Weighted Anderson clusters for a spin-(½, 1, 1, ½) Heisenberg strip with four sites, one triangle and two squares per cell

Each cell n ∈ ℤ has spins aₙ, bₙ, cₙ and dₙ of lengths ½, 1, 1 and ½ (ħ = 1), and

H = Σₙ [aₙ·bₙ + aₙ·cₙ + aₙ·dₙ + bₙ·cₙ + bₙ·aₙ₊₁ + cₙ·bₙ₊₁ + dₙ·bₙ₊₁].

Bound the ground-state energy per cell, e, by sharing each coupling among its copies in a finite cluster, equally and then optimally.

Gaps come from the printed, rounded bounds.

If the translates of K add up to H, then e is at least K's lowest level. All bounds are verified and rounded outwards. On the consecutive sites a₁, b₁, c₁, d₁, a₂, b₂ (written a₁…b₂), equal shares give

K = (1/2) (a₁·b₁ + a₂·b₂) + a₁·c₁ + a₁·d₁ + b₁·c₁ + b₁·a₂ + c₁·b₂ + d₁·b₂.

The sectors of K begin at −5.6022 for total spin ½ (13 multiplets), −4.392 for 3/2 (17), −2.461 for 5/2 (12), 0.399 for 7/2 (5) and 4.25 for 9/2 (1). So e ≥ −5.603.

The lowest multiplet has ⟨a₁·b₁⟩ = 0.39 and ⟨a₂·b₂⟩ = −0.54. To first order, moving part of a positive coupling to a copy with a higher mean raises the level. Optimizing and rounding gives

K = 1.25 a₁·b₁ − 0.25 a₂·b₂ + a₁·c₁ + a₁·d₁ + b₁·c₁ + b₁·a₂ + c₁·b₂ + d₁·b₂.

The sectors of K begin at −5.188 for total spin ½, −3.978 for 3/2, −2.214 for 5/2, 0.513 for 7/2 and 4.25 for 9/2. So e ≥ −5.188. This cluster's −5.186 in the table below uses the shares before rounding.

Matrix-product states of bond dimension χ give e ≤ −3.593 (χ = 2), −3.849 (χ = 4), −4.129 (χ = 8), −4.263 (χ = 16), −4.300 (χ = 32) and −4.309 (χ = 48). For 9 of the 17 clusters tried, picked by their results, the table has the lower bound with equal shares, that level's total spin, and the bound with optimized shares. A gap is the distance to −4.309 as a fraction of |e| ≈ 4.309.

cluster | spins | states | equal shares | total spin | gap | optimized | gap | time
a₁…b₂ | 6 | 216 | −5.603 | ½ | 30% | −5.186 | 20% | 0.04 s
c₁…a₃ | 7 | 432 | −4.925 | 2 | 14% | −4.925 | 14% | 0.02 s
d₁…b₃ | 7 | 432 | −5.653 | 0 | 31% | −5.141 | 19% | 0.07 s
a₁…c₂ | 7 | 648 | −5.063 | ½ | 17% | −4.961 | 15% | 0.1 s
b₁…d₂ | 7 | 648 | −5.007 | 3/2 | 16% | −4.813 | 12% | 0.05 s
b₁…a₃ | 8 | 1296 | −4.945 | 1 | 15% | −4.683 | 8.7% | 0.1 s
b₁…b₃ | 9 | 3888 | −5.212 | 0 | 21% | −4.609 | 7.0% | 0.3 s
a₁…b₃ | 10 | 7776 | −4.961 | ½ | 15% | −4.583 | 6.4% | 0.6 s
c₁…a₄ | 11 | 15552 | −4.638 | 2 | 7.6% | −4.524 | 5.0% | 1 s

So −4.524 ≤ e ≤ −4.309. The lower bound comes from the row c₁…a₄, by a separate certificate that is not printed. Optimized, b₁…b₃ already beats the −4.638 of eleven spins with equal shares.

On c₁…a₄, the rounded shares below, listed from left to right, prove e ≥ −4.525. This cluster's −4.524 in the table above uses the shares before rounding. At the optimum, some state of the lowest level gives all copies of a term one mean. The means are uncertified.

term | copies' means at equal shares | new shares | common mean at the optimum | trial state
aₙ·bₙ | 0.11, −0.21 | 0.52, 0.48 | −0.105 | −0.122
aₙ·cₙ | −0.62, −0.08 | 0.36, 0.64 | −0.410 | −0.405
aₙ·dₙ | −0.50, −0.59 | 0.44, 0.56 | −0.446 | −0.386
bₙ·cₙ | −0.95, −1.24 | 0.55, 0.45 | −0.975 | −0.926
bₙ·aₙ₊₁ | −0.44, −0.70 | 0.69, 0.31 | −0.567 | −0.516
cₙ·bₙ₊₁ | −1.48, −1.23 | 0.36, 0.64 | −1.348 | −1.295
dₙ·bₙ₊₁ | −0.74, −0.59 | 0.35, 0.65 | −0.672 | −0.660

Periodic rings have the uncertified energies per cell −3.8755 for 2 cells (above [−4.524, −4.309]) and −4.0983 for 3 (above).

With coupling J on dₙ·bₙ₊₁, the cluster a₁…b₂ has these rounded best shares. The upper bounds use χ ≤ 16.

J | equal-share bound | shares of aₙ·bₙ | e ≥ | e ≤
0.25 | −5.120 | 1.25, −0.25 | −4.794 | −3.947
0.5 | −5.255 | 1.25, −0.25 | −4.869 | −4.000
1.5 | −6.011 | 1.25, −0.25 | −5.627 | −4.619
2 | −6.453 | 1.25, −0.25 | −6.098 | −5.024